The monomer–dimer gas on a three-dimensional net with coordination 4, 5 and 7

The infinite net has sites A, B and C in each cell (r₁,r₂,r₃). The bonds are A–A(1,0,0), A–B, A–B(0,−1,0), B–B(1,0,0), B–C, B–C(0,1,0), B–C(0,0,−1), C–C(1,0,0) and their translates, where a bare letter means cell 0. Dimers cover bonds, no two sharing a site, with activity z = 1. Bound the pressure p = lim (ln Z)/N per site.

Bounds are rounded outwards (lower ones down, upper ones up). Gaps and percentages come from the printed numbers.

By Heilmann–Lieb the matching polynomial's roots are real, with squares x ≤ 4(7 − 1) = 24. So p is the mean of g(x) = ½ ln(1 + x), whose derivatives alternate in sign. By Godsil, ⟨xᵏ⟩ counts closed walks of length 2k on the tree of self-avoiding paths.

From A, the paths of 1, 2, … steps number 4, 18, 84, 368, 1662, and the closed walks of 2, 4, … steps 4, 4² + 2×3 + 2×6 = 34, 4³ + 2×4×18 + 2×3² + 2×6² + 84 = 382, then 4938 and 69170.
From B, the paths of 1, 2, … steps number 7, 30, 132, 594, 2602, and the closed walks of 2, 4, … steps 7, 7² + 2×3 + 2×6 + 3×4 = 79, 7³ + 2×7×30 + 2×3² + 2×6² + 3×4² + 132 = 1033, then 14587 and 216147.
From C, the paths of 1, 2, … steps number 5, 26, 122, 522, 2310, and the closed walks of 2, 4, … steps 5, 5² + 3×6 + 2×4 = 51, 5³ + 2×5×26 + 3×6² + 2×4² + 122 = 647, then 9071 and 134509.
With six rings of 4 bonds per cell, the mean first departs from that on the tree of all non-reversing paths at k = 4: 9548 − 8×6/3 = 9532.

For k = 0, 1, …, the moments mₖ = ⟨xᵏ⟩ begin 1, 16/3, 164/3, 2062/3, 9532, 139942, 6397574/3, 100092274/3. The means of (24 − x)xᵏ begin 56/3, 220/3, 1874/3, 6964, 88826, 3678250/3.

A Gauss, Radau or Lobatto rule replaces the spectrum by a few weighted nodes with the same moments up to order K, fixing none, one or both ends of x's range as nodes. The others are the roots of a polynomial that is orthogonal under the weight which vanishes at those ends. The rule integrates a Hermite interpolant of g, whose remainder has one sign, so rules with a node at 0 give lower bounds and the others upper bounds.
K = 1: Lobatto gives (7/9) g(0) + (2/9) g(24), so p ≥ 0.357.
   Gauss gives g(16/3), so p ≤ 0.923.
K = 2: Radau gives (59/123) g(0) + (64/123) g(41/4), so p ≥ 0.629.
   Radau gives (784/843) g(55/14) + (59/843) g(24) ≈ 0.742 + 0.113, so p ≤ 0.855.
K = 3: Lobatto gives 0.4191 g(0) + 0.55607 g(937/110) + (127/5109) g(24) ≈ 0 + 0.626 + 0.040, so p ≥ 0.666.
   Gauss, from the roots of 118x² − 1781x + 3048, gives 0.6984 g(1.968) + 0.301628 g(13.1252) ≈ 0.3799 + 0.3993, so p ≤ 0.780.
K = 4: Radau, from the roots of 1524x² − 29842x + 109475, gives 0.3072 g(0) + 0.4943 g(4.889) + 0.1985 g(14.69) ≈ 0 + 0.438 + 0.273, so p ≥ 0.711.
   Radau, from the roots of 14136x² − 189418x + 271091, gives 0.6452 g(1.629) + 0.3461 g(11.77) + 0.008696 g(24) ≈ 0.312 + 0.441 + 0.014, so p ≤ 0.767.
K = 5: Lobatto, from the roots of 271091x² − 4868388x + 15726027, gives 0.2805 g(0) + 0.4815 g(4.224) + 0.2349 g(13.73) + 0.003077 g(24) ≈ 0 + 0.3980 + 0.3159 + 0.0050, so p ≥ 0.718.
   Gauss, from the roots of 100889x³ − 2447484x² + 14370349x − 12190442, gives 0.5147 g(1.017) + 0.3456 g(7.590) + 0.1397 g(15.65) ≈ 0.181 + 0.372 + 0.196, so p ≤ 0.749.

Gaps are relative to the last row's midpoint, p ≈ 0.736, and K = 9 is skipped.
K | p ≥ | p ≤ | gap/p
6 | 0.729 | 0.746 | 2.3%
7 | 0.7312 | 0.7402 | 1.2%
8 | 0.7342 | 0.7392 | 0.68%
10 | 0.7356 | 0.7374 | 0.24%
11 | 0.73587 | 0.73682 | 0.13%
These rules and 11 exact moments took 2 s. The Mayer series begins 8/3 − 41/3 + 1031/9 − 2383/2 ≈ −1088, with growing terms. At K = 8, knowing only x ≤ 48 gives p ≤ 0.7398, and having no ceiling p ≤ 0.7402, which multiply the gap by 1.1 and 1.2.

The covered share of the sites is ρ = ⟨zx/(1 + zx)⟩. Its derivatives in x alternate too, and the rules without the top node are Padé approximants. These are the first few.
ρ ≤ 16z/(3 + 16z) ≤ 0.8422
ρ ≥ 64z/(12 + 123z) ≥ 0.4740
ρ ≤ (1888z + 9144z²)/(354 + 5343z + 9144z²) ≤ 0.7434
ρ ≥ (24384z + 227536z²)/(4572 + 89526z + 328425z²) ≥ 0.5962
ρ ≤ (1614224z + 22613948z² + 36571326z³)/(302667 + 7342452z + 43111047z² + 36571326z³) ≤ 0.6963
K = 11 gives 0.6580 ≤ ρ ≤ 0.6633. The Bethe approximation, which ignores rings, gives p ≈ 0.73571, and that lies 0.022% of p below the lower bound.